Bounds on the spin states of a ligand-bridged chain of ions of spin 1/2, 3/2 and 1/2, with a hole

The cluster has seven orbitals and eight electrons, with model parameters in eV:
- ions A and C: orbital d₁ at ε = −2; U = 6
- ligands L and M: orbital p at ε = −3; U = 3
- ion B: orbitals d₁, d₂ and d₃ at ε = −10; U = 6, J = 1
Each atom has Σ εᵢnᵢ + U Σ nᵢ↑nᵢ↓, plus Kanamori's (U − 5J/2)nᵢnⱼ − 2J Sᵢ·Sⱼ + J(c†ᵢ↑c†ᵢ↓cⱼ↓cⱼ↑ + h.c.) for each pair of its orbitals. The hopping −t Σσ (c†ᵢσ cⱼσ + h.c.) has t = 1.5 for A(d₁)–L(p), B(d₁)–L(p), B(d₁)–M(p) and C(d₁)–M(p).

E(S) is this finite model's lowest energy with total spin S, measured from −31 eV, the rounded minimum without hopping. Which spin is lowest, and how much of the Hilbert space does a proof need?

Bounds are rounded outwards (lower ones down, upper ones up, after a tiny safety margin that can shift even round values). Differences and percentages come from the printed numbers.

Write n(s) for an atom with n electrons and spin s. The atomic multiplets used below are
- A and C: 0(0) at 0; 1(1/2) at −2; 2(0) at 2
- L and M: 0(0) at 0; 1(1/2) at −3; 2(0) at −3
- B: 2(1) at −17; 3(3/2) at −21; 3(1/2) at −18; 4(1) at −17

Sort the states of spin S into classes by the multiplet on each atom, merging classes that differ by a symmetry of the bond pattern. If a state's parts have lengths xₖ, then ⟨H⟩ ≥ Σ fₖxₖ² − 2Σ τₖₗxₖxₗ, where fₖ is class k's atomic energy and τₖₗ, for l < k, is the norm of the hopping between two classes. So this comparison matrix's lowest eigenvalue bounds E(S) from below. H also conserves the parity of the electron count in each of {A(d₁), L(p), B(d₁), M(p), C(d₁)}, B(d₂) and B(d₃), so each parity sector can have its own matrix, and E(S) is at least the least of their bounds. Numerically a lowest state lies in (even, odd, odd) for S = 1 and 3. There the matrix has 44 classes for S = 1 and three classes for S = 3, of which the table lists the main ones.

class | A L B M C | f | τ to earlier rows, S = 1 | τ to earlier rows, S = 3 | x² at the bound, S = 1 | true weight
1 | 1(1/2) 2(0) 3(3/2) 1(1/2) 1(1/2) | 0 | – | – | 0.377 | 0.507
2 | 1(1/2) 2(0) 3(3/2) 2(0) 0(0) | 2 | 2.12 to 1 | no such state | 0.076 | 0.122
3 | 1(1/2) 2(0) 3(1/2) 1(1/2) 1(1/2) | 3 | – | no such state | 0.114 | 0.023
4 | 1(1/2) 1(1/2) 4(1) 1(1/2) 1(1/2) | 4 | 2.12 to 1, 2.12 to 3 | 2.12 to 1 | 0.115 | 0.089
5 | 1(1/2) 2(0) 2(1) 2(0) 1(1/2) | 4 | 2.45 to 1, 1.73 to 3 | no such state | 0.073 | 0.056
6 | 2(0) 1(1/2) 3(3/2) 1(1/2) 1(1/2) | 4 | 1.50 to 1 | 1.50 to 1 | 0.045 | 0.063
7 | 1(1/2) 2(0) 3(1/2) 2(0) 0(0) | 5 | 2.12 to 3 | no such state | 0.017 | 0.002
8 | 1(1/2) 1(1/2) 4(1) 2(0) 0(0) | 6 | 1.50 to 2, 3.00 to 4, 1.50 to 7 | no such state | 0.030 | 0.027
9 | 2(0) 1(1/2) 3(3/2) 2(0) 0(0) | 6 | 1.50 to 2, 2.12 to 6 | no such state | 0.009 | 0.016
10 | 1(1/2) 2(0) 4(1) 0(0) 1(1/2) | 7 | 1.73 to 1, 1.22 to 3 | no such state | 0.021 | 0.016
11 | 2(0) 0(0) 3(3/2) 2(0) 1(1/2) | 7 | 2.12 to 1 | no such state | 0.023 | 0.029
12 | 2(0) 1(1/2) 3(1/2) 1(1/2) 1(1/2) | 7 | 1.50 to 3 | no such state | 0.013 | 0.003
13 | 2(0) 1(1/2) 2(1) 2(0) 1(1/2) | 8 | 2.12 to 5, 1.73 to 6, 1.50 to 11, 1.22 to 12 | no such state | 0.014 | 0.010
14 | 2(0) 0(0) 4(1) 1(1/2) 1(1/2) | 11 | 3.00 to 4, 1.73 to 6, 1.50 to 11, 1.22 to 12 | no such state | 0.017 | 0.014
the rest | … | … | … | … | 0.056 | 0.023

With their entries unrounded, the whole matrices' lowest eigenvalues are at least −4.649 and −1.279. Next, keep all states below a cut in f. Alone they give an upper bound. Keeping their coupling to the rest, whose own block is replaced by floors from its comparison matrix, gives a lower bound. For S = 1 the cuts keep 6, 8, 96, 295 and 532 of 588 states. The last row is a verified diagonalization, and the others took 3.0 s in all.

method | E(0) | E(1) | E(2) | E(3)
classes by charge alone | ≥ −4.569 | ≥ −4.923 | ≥ −4.505 | ≥ −1.279
classes by multiplet | ≥ −4.545 | ≥ −5.328 | ≥ −4.326 | ≥ −1.279
classes by multiplet and parity | ≥ −3.595 | ≥ −4.649 | ≥ −4.105 | ≥ −1.279
cut at 1 eV | [−3.595, 0.001] | [−4.649, 0.001] | [−4.105, 0.001] | [−1.279, 0.001]
cut at 3 eV | [−3.595, 0.001] | [−4.649, −1.345] | [−4.105, −1.345] | [−1.279, 0.001]
cut at 6 eV | [−3.523, −2.117] | [−4.297, −2.466] | [−3.634, −2.501] | [−1.279, −1.278]
cut at 10 eV | [−2.861, −2.649] | [−3.685, −3.334] | [−3.455, −3.330] | [−1.279, −1.278]
cut at 16 eV | [−2.809, −2.808] | [−3.610, −3.597] | [−3.455, −3.454] | [−1.279, −1.278]
all states | [−2.8081, −2.8080] | [−3.6093, −3.6092] | [−3.4541, −3.4540] | [−1.2788, −1.2787]

For S = 1 the multiplet bound in the sector shown misses the last row's upper end by 1.0398 eV, or 29% of |E(1)|, which measures the gain from hopping. Making the true state's couplings between classes all negative changes nothing, so the slack comes from its parts not attaining the norms and floors. Finer classes needn't help: for S = 1, splitting the charge classes by multiplet lowers the bound. The ground state is a triplet, and the quintet is 155.1 to 155.3 meV higher. Given its upper bound, the rows down to the cut at 10 eV already exclude the other spins shown.

With every hopping scaled, the bound by multiplet and parity and a numerical eigenvector give these brackets.

factor | E(0) | E(1) | E(2) | E(3) | width/|E(1)|
0.25 | [−0.2039, −0.2009] | [−0.387, −0.306] | [−0.383, −0.307] | [−0.10283, −0.10282] | 26%
0.5 | [−0.841, −0.782] | [−1.403, −1.110] | [−1.344, −1.102] | [−0.38485, −0.38484] | 26%
1.5 | [−7.441, −5.475] | [−8.714, −6.778] | [−7.344, −6.266] | [−2.38036, −2.38035] | 29%
2 | [−11.629, −8.428] | [−13.101, −10.305] | [−10.784, −9.284] | [−3.56777, −3.56776] | 27%